The anatomy of a DQG certificate for HNSiNH, (10e, 9o)

The model geometry is C2, with these bond lengths in Å: each Si–N 1.57; N1–H1, N2–H2 1.01. Angles: N2–Si–N1 162°, H1–N1–Si 133°. Dihedral: N2–Si–N1–H1 138°. H is the Coulomb Hamiltonian of 10 electrons in the 9 natural orbitals of a ¹A CASSCF/cc-pVDZ solution, with 10 inner orbitals (5 a, 5 b) kept full. This finite model is defined by its integrals in double precision, and its lower bounds say nothing about the continuum.

Orbitals (C2 labels; main atomic weights; outer means beyond the valence shells):
1 (a): σ(Si–N); N 2p 41%, N 2s 32%
2 (a): π(Si–N); N 2p 58%, Si 3p 26%
3 (b): π(Si–N); N 2p 66%, Si 3p 31%
4 (a): nonbonding; N 2p 85%, Si 3s 8%
5 (b): σ(Si–N); N 2p 87%, Si 3p 10%
6 (a): π*(Si–N); N 2p 42%, Si 3p 34%
7 (b): π*(Si–N); Si 3p 61%, N 2p 34%
8 (a): σ*(Si–N); Si 3s 26%, Si 3p 23%, N 2p 20%, non-valence 22%
9 (b): partly outer

The determinant Φ with occupations |222220000⟩ lies at −398.9010 hartree. E is H's lowest singlet eigenvalue, in millihartree (mEh) from there, and −E will be called the correlation energy. Which spin and symmetry blocks of the D, Q and G conditions carry the lower bound, and which squares hold its slack?

Energy bounds are rounded outwards (lower ones down, upper ones up). The gaps and percentages that follow come from the printed numbers, except the channels' shares in Φ and Ψ, which are rounded to add up to 100%.

⟨H⟩ is linear in the one- and two-electron density matrices (the moments), so its minimum under conditions that every state obeys is a lower bound, here certified in interval arithmetic. The minimizing moments are called the optimum. With annihilators a, occupations n = a†a and their total N, ⟨B†B⟩ ≥ 0 for any linear combination B of monomials aa (D), a†a† (Q) or a†a (G). The moments are spin-invariant, and obey the sum rules ⟨X(N − 10)⟩ = ⟨XS_z⟩ = 0 for X = 1 or a†a. So the 10 electrons form 15 singlet and 30 triplet pairs, and the 8 holes 10 and 18. The singlet operators are P(p,q) = (a_p↑a_q↓ + a_q↑a_p↓)/√2, P(p,p) = a_p↑a_p↓ and C(p,q) = (a†_p↑a_q↑ + a†_p↓a_q↓)/√2, and the triplets are represented by R(p,q) = a_p↑a_q↑ and M(p,q) = a†_p↑a_q↓. Each condition thus splits into a singlet and a triplet channel, which are matrices with a row for each operator.

Full CI (2,676 ¹A functions) gives a state Ψ with the leading weights |222220000⟩ 0.909, |222111100⟩ 0.012, |221120110⟩ 0.011, |222202000⟩ 0.010, |212211001⟩ 0.0082, |202222000⟩ 0.0070 and occupations 1.996, 1.962, 1.959, 1.951, 1.941, 0.077, 0.058, 0.036, 0.020. Ψ proves E ≤ −126.98 and is numerically exact, so a lower bound's gap to that is its own slack. DQG gives E ≥ −138.71 in 0.9 s, a gap of 11.73 mEh, or 9.2% of the correlation energy.

The multipliers found write H − L = Σ w B†B, with L the bound and w ≥ 0 in mEh, up to the sum rules and the spin average. So in Φ the squares add up to −L = 138.71 mEh. These are the largest, with the leading terms of each normalized B (all such details are uncertified).
block | terms of B that annihilate Φ | its other terms | w | ⟨B†B⟩ in Φ | product
G singlet B | 0.39 C(5,6) + 0.38 C(6,9) + 0.33 C(4,7) + … | 0.11 C(6,5) + 0.10 C(7,4) − 0.07 C(8,3) + 0.04 C(9,2) + 0.02 C(7,1) + … | 1648 | 0.029 | 47.8
G singlet A | 0.53 C(5,9) + 0.47 C(2,6) − 0.43 C(3,7) + … | 0.13 C(6,2) − 0.12 C(7,3) + 0.10 C(9,5) + 0.09 C(8,4) − 0.06 C(2,2) + … | 908 | 0.051 | 46.3
G triplet A | 0.58 M(5,9) − 0.41 M(3,7) − 0.40 M(1,8) + … | −0.07 M(6,2) + 0.07 M(7,3) − 0.06 M(8,4) − 0.04 M(9,5) + 0.03 M(8,1) + … | 409 | 0.015 | 6.14
G singlet B | 0.44 C(3,8) + 0.36 C(1,7) − 0.36 C(2,9) + … | 0.07 C(8,3) − 0.07 C(6,5) − 0.06 C(7,4) − 0.04 C(9,2) − 0.02 C(7,2) + … | 388 | 0.014 | 5.43
That is 76% of the sum.

In Ψ they add up to the gap, and the bound would be exact if every B annihilated Ψ. These are the largest there.
block | terms of B that annihilate Φ | its other terms | w | ⟨B†B⟩ in Ψ | product
G singlet B | 0.39 C(5,6) + 0.38 C(6,9) + 0.33 C(4,7) + … | 0.11 C(6,5) + 0.10 C(7,4) − 0.07 C(8,3) + 0.04 C(9,2) + 0.02 C(7,1) + … | 1648 | 0.00069 | 1.14
G singlet A | 0.53 C(5,9) + 0.47 C(2,6) − 0.43 C(3,7) + … | 0.13 C(6,2) − 0.12 C(7,3) + 0.10 C(9,5) + 0.09 C(8,4) − 0.06 C(2,2) + … | 908 | 0.0011 | 0.999
G singlet B | 0.44 C(3,8) + 0.36 C(1,7) − 0.36 C(2,9) + … | 0.07 C(8,3) − 0.07 C(6,5) − 0.06 C(7,4) − 0.04 C(9,2) − 0.02 C(7,2) + … | 388 | 0.0016 | 0.621
G singlet B | 0.70 C(2,9) + 0.32 C(1,7) + 0.26 C(5,6) + … | 0.04 C(9,2) + 0.03 C(7,4) + 0.02 C(6,5) − 0.02 C(8,3) + 0.02 C(7,1) + … | 331 | 0.0017 | 0.563
That is 28% of the sum.

Each channel's share of those two sums, over all its squares before rounding, and the bound without it:
channel | rows | in Φ | in Ψ | E ≥ without it | factor on the gap
D singlet | 45 | 6% | 6% | −141.96 | ×1.28
D triplet | 36 | < 1% | 4% | −139.09 | ×1.03
Q singlet | 45 | 8% | 8% | −144.09 | ×1.46
Q triplet | 36 | < 1% | 8% | −140.49 | ×1.15
G singlet | 81 | 76% | 61% | −844 | ×61.1
G triplet | 81 | 10% | 13% | −147.8 | ×1.77

Without the G singlet, the optimum violates G, for example on orbitals 7 [π*(Si–N)] and 8 [σ*(Si–N)]. Take B₁ = a†₇↑a₈↑ and B₂ = a†₇↓a₈↓.
rounded mean of | Ψ | optimum
B₁†B₁ = (1−n₇↑)n₈↑ = n₈↑ − n₇↑n₈↑ | 0.017 | 0.000
B₂†B₂ = (1−n₇↓)n₈↓ = n₈↓ − n₇↓n₈↓ | 0.017 | 0.000
B₁†B₂ = a†₈↑a₇↑a†₇↓a₈↓ = −a†₇↓a†₈↑a₈↓a₇↑ | 0.006 | −0.195
In the last column B₁ has a mean square of about zero, which by Cauchy–Schwarz leaves no room for such a cross term. For B = B₁ + B₂, ⟨B†B⟩ = 0.000 + 0.000 − 2×0.195 = −0.390, against 0.046 in Ψ.

Without the G triplet, the optimum violates G, for example on orbitals 3 [π(Si–N)], 4 [nonbonding], 7 [π*(Si–N)] and 8 [σ*(Si–N)]. Take B₁ = a†₄↑a₃↓ and B₂ = a†₇↑a₈↓.
rounded mean of | Ψ | optimum
B₁†B₁ = n₃↓(1−n₄↑) = n₃↓ − n₃↓n₄↑ | 0.0181 | 0.0156
B₂†B₂ = (1−n₇↑)n₈↓ = n₈↓ − n₇↑n₈↓ | 0.0114 | 0.0017
B₁†B₂ = a†₃↓a₄↑a†₇↑a₈↓ = a†₃↓a†₇↑a₈↓a₄↑ | 0.0054 | 0.0100
In the last column the cross term's size exceeds the Cauchy–Schwarz limit √(0.0156×0.0017) = 0.0051. For B = B₁ − 2B₂, ⟨B†B⟩ = 0.0156 + 4×0.0017 − 4×0.0100 = −0.0176, against 0.0421 in Ψ.

Without the Q singlet, the optimum violates Q, for example on orbitals 1, 5 [σ(Si–N)] and 6 [π*(Si–N)]. Take B₁ = a†₆↑a†₆↓, B₂ = a†₅↑a†₅↓ and B₃ = a†₁↑a†₁↓.
rounded mean of | Ψ | optimum
B₁†B₁ = (1−n₆↑)(1−n₆↓) = 1 − n₆↑ − n₆↓ + n₆↑n₆↓ | 0.943 | 0.933
B₂†B₂ = (1−n₅↑)(1−n₅↓) = 1 − n₅↑ − n₅↓ + n₅↑n₅↓ | 0.013 | 0.016
B₃†B₃ = (1−n₁↑)(1−n₁↓) = 1 − n₁↑ − n₁↓ + n₁↑n₁↓ | 0.000 | −0.001
B₁†B₂ = a₆↓a₆↑a†₅↑a†₅↓ = a†₅↑a†₅↓a₆↓a₆↑ | −0.101 | −0.120
B₁†B₃ = a₆↓a₆↑a†₁↑a†₁↓ = a†₁↑a†₁↓a₆↓a₆↑ | −0.007 | −0.036
B₂†B₃ = a₅↓a₅↑a†₁↑a†₁↓ = a†₁↑a†₁↓a₅↓a₅↑ | 0.001 | −0.007
The last column's −0.001 for B₃ is already impossible, and the cross terms make it worse. For B = B₁ + 4B₂ + 5B₃, ⟨B†B⟩ = 0.933 + 16×0.016 − 25×0.001 − 8×0.120 − 10×0.036 − 40×0.007 = −0.436, against 0.313 in Ψ.

Without the D singlet, the optimum violates D, for example on orbitals 2 [π(Si–N)], 5 [σ(Si–N)] and 9 [partly outer]. Take B₁ = a₂↓a₂↑, B₂ = a₅↓a₅↑ and B₃ = a₉↓a₉↑.
rounded mean of | Ψ | optimum
B₁†B₁ = n₂↑n₂↓ | 0.9704 | 0.9710
B₂†B₂ = n₅↑n₅↓ | 0.9540 | 0.9552
B₃†B₃ = n₉↑n₉↓ | 0.0020 | 0.0058
B₁†B₂ = a†₂↑a†₂↓a₅↓a₅↑ | 0.0098 | 0.0159
B₁†B₃ = a†₂↑a†₂↓a₉↓a₉↑ | −0.0266 | −0.0626
B₂†B₃ = a†₅↑a†₅↓a₉↓a₉↑ | −0.0322 | −0.0525
For B = B₁ + B₂ + 14B₃, the last column gives ⟨B†B⟩ = 0.9710 + 0.9552 + 196×0.0058 + 2×0.0159 − 28×0.0626 − 28×0.0525 = −0.1280, against 0.6896 in Ψ.

Without the Q triplet, the optimum violates Q, for example on orbitals 4 [nonbonding], 5 [σ(Si–N)] and 6, 7 [π*(Si–N)]. Take B₁ = a†₆↑a†₇↑ and B₂ = a†₄↑a†₅↑.
rounded mean of | Ψ | optimum
B₁†B₁ = (1−n₆↑)(1−n₇↑) = 1 − n₆↑ − n₇↑ + n₆↑n₇↑ | 0.937 | 0.930
B₂†B₂ = (1−n₄↑)(1−n₅↑) = 1 − n₄↑ − n₅↑ + n₄↑n₅↑ | 0.004 | 0.000
B₁†B₂ = a₇↑a₆↑a†₄↑a†₅↑ = a†₄↑a†₅↑a₇↑a₆↑ | 0.048 | 0.059
In the last column B₂ has a mean square of about zero, which by Cauchy–Schwarz leaves no room for such a cross term. For B = B₁ − 10B₂, ⟨B†B⟩ = 0.930 + 100×0.000 − 20×0.059 = −0.250, against 0.377 in Ψ.

Dropping a single symmetry block of G gives these lower bounds, and factors on the gap.
symmetry | rows | singlet | triplet
A | 41 | −435 (×26.3) | −142.79 (×1.35)
B | 40 | −802 (×57.5) | −145.31 (×1.56)